A donor in a flat parabolic dot

The confinement has ω_x = 2 and ω_y = 4. In effective atomic units and without spin, H = ½p² + 2x² + 8y² − 1/r. Enclose E, the lowest level with even parity under x → −x and even parity under y → −y, in the 2D continuum.

Bounds, including intermediate ones, are rounded outwards (lower ones down, upper ones up), and each ε up to which W ≥ 0 is proved is rounded down. Gaps and percentages come from the printed numbers.

Expanded, H = H₀ − 1/r with H₀ = ½p² + 2x² + 8y². Its normal modes have Ω = 2 along x; Ω = 4 along y. So its spectrum in the sector starts at E₀ = 3.

Dropping the harmonic terms leaves the Coulomb level n = 1/2, so E ≥ −2. Giving 0.39p² to the attraction puts its level n = 1/2 at −2/0.78. Then H₀ − 0.39p² starts at 3·√0.22 ≥ 1.407. Together, E ≥ −1.158. From above, the trial function e^(−λr) with n, abs(m) = 1/2, 0 has ⟨H⟩ = 0.5λ² − 2λ + 7.5/λ², and λ = 2.7 gives E ≤ −0.726.

To prove E ≥ ε, show that H − ε has no negative eigenvalue. For a share t of the kinetic energy, write H − ε = [t(p² + λ²)/2 − 1/r] + W. The bracket is diagonal in the Sturmians, which are Coulomb functions with the common exponent λ and ⟨1/r⟩ = 1. Its entries are tλn − 1, with n = radial nodes + |m| + ½, so only the first few are negative. If W ≥ 0, then W ≥ WP(PWP)⁻¹PW for any projector P (Aronszajn), and with P on a few Sturmians that leaves a finite matrix. For one function φ, with w = ⟨s, Wφ⟩ on each Sturmian s, the determinant changes sign, so that one negative eigenvalue is lifted, if ⟨φ, Wφ⟩ + Σw²/(tλn − 1) < 0. Sturmians left out of a table have w = 0.

Take t = 0.4996, λ = 3.5 and ε = −0.94. Then H₀ − 0.2498p² starts at 3·√0.5004 ≥ 2.1221. That is at least ε + tλ²/2 = 2.12005, so W ≥ 0. For the single Sturmian φ with n, abs(m) = 1/2, 0,
  Wφ = [0.8757/r − 5.185 + 2x² + 8y²]φ.
The table has each operator's element between s and φ at λ = 1. By scaling, w is their sum with the weights −5.185/3.5 ≈ −1.48143, 2/3.5³ ≈ 0.0466472 and 8/3.5³ ≈ 0.186589, plus 0.8757 for s = φ.
s (n, abs(m)) | overlap | x² | y² | w | tλn − 1 | w²/(tλn − 1)
1/2, 0 | 1/2 | 3/8 | 3/8 | 0.22245 | −0.1257 | −0.39367
3/2, 0 | −1/2 | −9/8 | −9/8 | 0.47832 | 1.6229 | 0.14098
5/2, 0 | 0 | 9/8 | 9/8 | 0.26239 | 3.3715 | 0.020421
5/2, 2 | 0 | 5√3/8 | −5√3/8 | −0.15149 | 3.3715 | 0.0068068
7/2, 0 | 0 | −3/8 | −3/8 | −0.087464 | 5.1201 | 0.00149
7/2, 2 | 0 | −√15/8 | √15/8 | 0.067749 | 5.1201 | 8.96e-4
The last column and ⟨φ, Wφ⟩ = 0.22245 add up to −6.3e-4 < 0. That lifts the bracket's only negative entry, so E ≥ −0.94.

Now P takes all Sturmians with n ≤ N. The upper bound is Rayleigh–Ritz's in the same shells, with its own λ, and both are checked in interval arithmetic.
N | functions | λ | t | lower | upper | gap/binding | seconds, given λ
1/2 | 1 | 3.5 | 0.4996 | −0.939 | −0.72 | 0.056 | 0.02
3/2 | 2 | 4.5 | 0.334 | −0.934 | −0.862 | 0.018 | 0.01
5/2 | 4 | 3.5 | 0.4978 | −0.9241 | −0.908 | 0.0041 | 0.02
9/2 | 9 | 4 | 0.4046 | −0.92264 | −0.92179 | 2.2e-4 | 0.02
13/2 | 16 | 6 | 0.2002 | −0.922527 | −0.922458 | 1.8e-5 | 0.02
19/2 | 30 | 8 | 0.1169 | −0.9224792 | −0.9224774 | 4.6e-7 | 0.02
The binding energy obeys 3.9224774 ≤ E₀ − E ≤ 3.9224792, and relative gaps use its lower end. The earlier lower bounds fall short of the best upper one by 27% (free atom), 6.0% (shared kinetic energy) and 0.45% (one-function projection).

Perturbation theory from −2 adds 1.875 at first order, and −3975/1024 (|m| = 0) and −765/1024 (|m| = 2) at second order. Its total, −4.75, is below the best lower bound by 97.6% of the binding energy.

Keeping only the lowest angular momenta, at N = 13/2 and the same λ, with t searched afresh:
max abs(m) | its weight in ψ at N = 19/2 (uncertified) | lower | upper
0 | 0.99579 | −0.9249 | −0.886
2 | 0.00417 | −0.92260 | −0.92191
4 | 3.7e-5 | −0.922531 | −0.922451

At N = 13/2 and λ = 6, a small t leaves more Sturmians with tλn < 1, and a large t makes W ≥ 0 fail sooner:
t | 1/(tλ) | W ≥ 0 is proved up to ε = | lower
0.02 | 8.33 | 2.609 | none found
0.05 | 3.33 | 2.024 | −0.92309
0.1 | 1.67 | 1.046 | −0.92269
0.2002 | 0.833 | −0.921 | −0.922527
0.4 | 0.417 | −4.877 | −4.88

The best Ritz function's moments (uncertified), with the first trial's in brackets, are ⟨1/r⟩ ≈ 5.10 (5.40), ⟨x²⟩ ≈ 0.102 (0.103) and ⟨y²⟩ ≈ 0.0762 (0.103).

Other levels, bounded the same way:
sector | level | lower | upper | level − E ≥ | ≤
odd in x, even in y | 1 | 3.5702 | 3.5703 | 4.4926 | 4.4928
even in x, odd in y | 1 | 5.3132 | 5.3133 | 6.2356 | 6.2358
odd in x, odd in y | 1 | 7.8749 | 7.8750 | 8.7973 | 8.7975

The sector's lowest level of H + gy² is concave in g, and its slope is the mean ⟨y²⟩. So the chords between lower bounds at ±g and E ≤ −0.9224774 enclose that mean.
g | lower at g | lower at −g | mean ≥ | ≤
0.6 | −0.8772805 | −0.9687641 | 0.0753 | 0.0772
0.06 | −0.9179120 | −0.9270574 | 0.07609 | 0.07634
0.006 | −0.9220220 | −0.9229367 | 0.07590 | 0.07655